Proving Temple's hypothesis for ¹A₁′ and ³E′ in two electrons on three charges 1/2 (equilateral triangle, R = 5 bohr)

Two electrons move in the continuum around fixed point charges: X(1), X(2) and X(3) form an equilateral triangle of side R, where R = 5. In atomic units Ĥ = h₁ + h₂ + 1/r₁₂, with h = −∇²/2 − (1/2)/r_X(1) − (1/2)/r_X(2) − (1/2)/r_X(3). Energies omit the Coulomb energy among the centres, 3·(1/4)/5 = 0.15. The point group is D3h, with X(1) at (2.89, 0, 0), X(2) at (−1.44, 2.50, 0) and X(3) at (−1.44, −2.50, 0). In each of the sectors ¹A₁′ (totally symmetric) and ³E′ (transforming like x), the levels are E₀ ≤ E₁ ≤ …, with each multiplet counted once. How much repulsion must a bound on E₁ keep for Temple's inequality to bound E₀?

Bounds are rounded outwards (lower ones and ρ down, upper ones up). Gaps and widths come from the printed numbers, and the gaps are rounded up.

For a normalized ψ of K symmetrized correlated Gaussians, λ = ⟨Ĥ⟩ is an upper bound and r = (Ĥ − λ)ψ is the residual. If λ < ρ ≤ E₁, then (Ĥ − E₀)(Ĥ − ρ) ≥ 0, which gives Temple's E₀ ≥ λ − ‖r‖²/(ρ − λ). Even with half its kinetic energy, h is certified to stay above −0.5. So with T the electrons' kinetic energy and any s > 0, Ĥ + c ≥ (T + s)/2 for c = 1 + s/2. Dividing the product by Ĥ + c discounts the residual's short wavelengths, and gives the weighted bound E₀ ≥ λ − μ(ρ + c)/(ρ − λ) for a certified μ ≥ 2⟨r|(T + s)⁻¹|r⟩. Both norms are rounded up far enough to cover the rounding of λ.

The states of h below −0.055 are counted by the eigenvalues above 1 of its Birman–Schwinger kernel. Expanding that in 1518 Sturmians, with a bound on the rest, shows that eigenvalue number 30 is at most 0.959, so there are only 29: 6×a₁′ + 6×e′ + 4×a₂″ + 3×e″ + a₂′. Gaussian orbitals |i⟩ approximate those, and 2×a₁′ + 2×e′ + e″ + a₂″ more allow for correlation. Bounds on their residuals prove h ≥ Σ eᵢ|i⟩⟨i| − 0.055(1 − P), where P projects on all 38. These are the main ones used below, with their radius about the centre of charge and their e:

orbital | √⟨r²⟩ | e
1a₁′ | 3.35 | −0.3730
1e′ | 4.30 | −0.2680
2a₁′ | 7.85 | −0.1518
2e′ | 7.2 | −0.1356
3a₁′ | 8.0 | −0.1173
3e′ | 10 | −0.1129
4a₁′ | 14 | −0.0819
5a₁′ | 12 | −0.0747
4e′ | 14 | −0.0741
5e′ | 13 | −0.0692
6a₁′ | 16 | −0.0672
6e′ | 18 | −0.0645

Without repulsion a configuration has its bare energy, the sum of its e. A state with an electron outside P is only known to lie above −0.3730 − 0.055 = −0.4280, a ceiling on every bound from these orbitals. Bazley's projection restores part of the repulsion: by Cauchy–Schwarz, 1/r₁₂ is at least the operator that is (Q r₁₂ Q)⁻¹ on a set Q of configurations and 0 elsewhere, so that replacement lowers every level. A bound is set either by an eigenvalue of the matrix inside Q or by something left outside. Q starts from the lowest two configurations. Each later step adds the lowest one outside if that holds the bound down, and otherwise the one that gains most at that step. The first few give a certificate: with their bare energies D on a diagonal and a rounded matrix M ≥ Q r₁₂ Q, completing squares in D + M⁻¹ − x leaves as many negative ones as there are eigenvalues below x. That is done with the exact M⁻¹ and shown rounded, without terms under 0.0005, and rounding M and x can leave it a little below the table's row for the same configurations. The conclusions use each table's last row, and not these short certificates. Each table also shows how far below λ the two bounds on E₀ fall with that ρ, rounded up.

¹A₁′ has 8·9/2 (a₁′⊗a₁′) + 8·9/2 (e′⊗e′) + 5·6/2 (a₂″⊗a₂″) + 4·5/2 (e″⊗e″) + 1·2/2 (a₂′⊗a₂′) = 98 configurations. With K = 256 (180 s), λ = −0.513206925, ‖r‖² = 0.000230, s = 0.2, c = 1.1 and μ = 2.55×10⁻⁸.

added to Q | its bare energy | ρ set by | ρ | ρ − λ | Temple gap | weighted gap
nothing |  | (1e′)² | −0.536 | −0.022793075 | no bound | no bound
(1a₁′)² | −0.3730 − 0.3730 = −0.7460 | 1a₁′ 2a₁′ | −0.525 | −0.011793075 | no bound | no bound
(1e′)² | −0.2680 − 0.2680 = −0.5360 | Q's matrix | −0.518 | −0.004793075 | no bound | no bound
1a₁′ 2a₁′ | −0.3730 − 0.1518 = −0.5248 | 1a₁′ 3a₁′ | −0.491 | 0.022206925 | 0.0104 | 0.000000700
1a₁′ 3a₁′ | −0.3730 − 0.1173 = −0.4903 | 1a₁′ 4a₁′ | −0.455 | 0.058206925 | 0.00396 | 0.000000283
1a₁′ 4a₁′ | −0.3730 − 0.0819 = −0.4549 | 1a₁′ 5a₁′ | −0.448 | 0.065206925 | 0.00353 | 0.000000255
1a₁′ 5a₁′ | −0.3730 − 0.0747 = −0.4477 | 1a₁′ 6a₁′ | −0.441 | 0.072206925 | 0.00319 | 0.000000233
all 98 |  | ceiling | −0.428 | 0.085206925 | 0.00270 | 0.000000202

In this order it takes three configurations to lift ρ above λ. For the first three, with x = −0.385:

rows of M | rows of M⁻¹, to four decimals | diagonal of D + M⁻¹ − x
4.36  −1.20  −1.08 | 0.2518  0.0553  0.0293 | −0.1092
−1.20  5.06  0.76 | 0.0553  0.2127  −0.0130 | 0.0617
−1.08  0.76  7.84 | 0.0293  −0.0130  0.1329 | −0.0069

The quadratic form is about −0.109(v₁ − 0.507v₂ − 0.269v₃)² + 0.0897(v₂ + 0.021v₃)² + 0.0009v₃². Outside Q nothing is below 1a₁′ 3a₁′ at −0.4903, so E₁ ≥ −0.4903.

³E′ has 8·8 (a₁′⊗e′) + 8·7/2 (e′⊗e′) + 8·1 (e′⊗a₂′) + 5·4 (a₂″⊗e″) + 4·3/2 (e″⊗e″) = 126 configurations. With K = 128 (49 s), λ = −0.4652354, ‖r‖² = 0.000824, s = 0.2, c = 1.1 and μ = 1.24×10⁻⁶.

added to Q | its bare energy | ρ set by | ρ | ρ − λ | Temple gap | weighted gap
nothing |  | 1a₁′ 2e′ | −0.509 | −0.0437646 | no bound | no bound
1a₁′ 1e′ | −0.3730 − 0.2680 = −0.6410 | 1a₁′ 3e′ | −0.486 | −0.0207646 | no bound | no bound
1a₁′ 2e′ | −0.3730 − 0.1356 = −0.5086 | Q's matrix | −0.471 | −0.0057646 | no bound | no bound
1a₁′ 3e′ | −0.3730 − 0.1129 = −0.4859 | 1a₁′ 4e′ | −0.448 | 0.0172354 | 0.0479 | 0.0000470
1a₁′ 4e′ | −0.3730 − 0.0741 = −0.4471 | 1a₁′ 5e′ | −0.443 | 0.0222354 | 0.0371 | 0.0000367
1a₁′ 5e′ | −0.3730 − 0.0692 = −0.4422 | 1a₁′ 6e′ | −0.438 | 0.0272354 | 0.0303 | 0.0000302
1a₁′ 6e′ | −0.3730 − 0.0645 = −0.4375 | ceiling | −0.428 | 0.0372354 | 0.0222 | 0.0000224

In this order it takes three configurations to lift ρ above λ. For the first three, with x = −0.385:

rows of M | rows of M⁻¹, to four decimals | diagonal of D + M⁻¹ − x
5.87  −0.31  −0.80 | 0.1725  0.0062  0.0137 | −0.0835
−0.31  7.45  0.51 | 0.0062  0.1349  −0.0065 | 0.0113
−0.80  0.51  9.87 | 0.0137  −0.0065  0.1028 | 0.0019

The quadratic form is about −0.0835(v₁ − 0.075v₂ − 0.164v₃)² + 0.0118(v₂ − 0.461v₃)² + 0.0016v₃². Outside Q nothing is below 1a₁′ 4e′ at −0.4471, so E₁ ≥ −0.4471.

Below, E₀ is enclosed by λ and the smallest gap. Separate Ritz calculations bound E₁ from above. The width of E₀'s enclosure is given relative to the ionization energy (the ion's ground energy, from a separate trial function, less this level's upper bound: −0.373 + 0.513 = 0.140 for ¹A₁′, −0.373 + 0.465 = 0.092 for ³E′).

sector | leading configurations of E₀ → E₁ (uncertified) | E₀ | width | E₁ | E₁ − E₀
¹A₁′ | (1a₁′)² (80%) → not identified | [−0.513207127, −0.513206925] | 0.00014% | [−0.428, −0.400] | [0.085, 0.114]
³E′ | 1a₁′ 1e′ (91%) → not identified | [−0.4652578, −0.4652354] | 0.024% | [−0.428, −0.393] | [0.037, 0.073]

The second Ritz value of ψ's Gaussians, −0.389 in ³E′, is above E₁ and would be a false ρ. The lowest triplet is ³E′, as the same methods give at least −0.4280 in every other sector.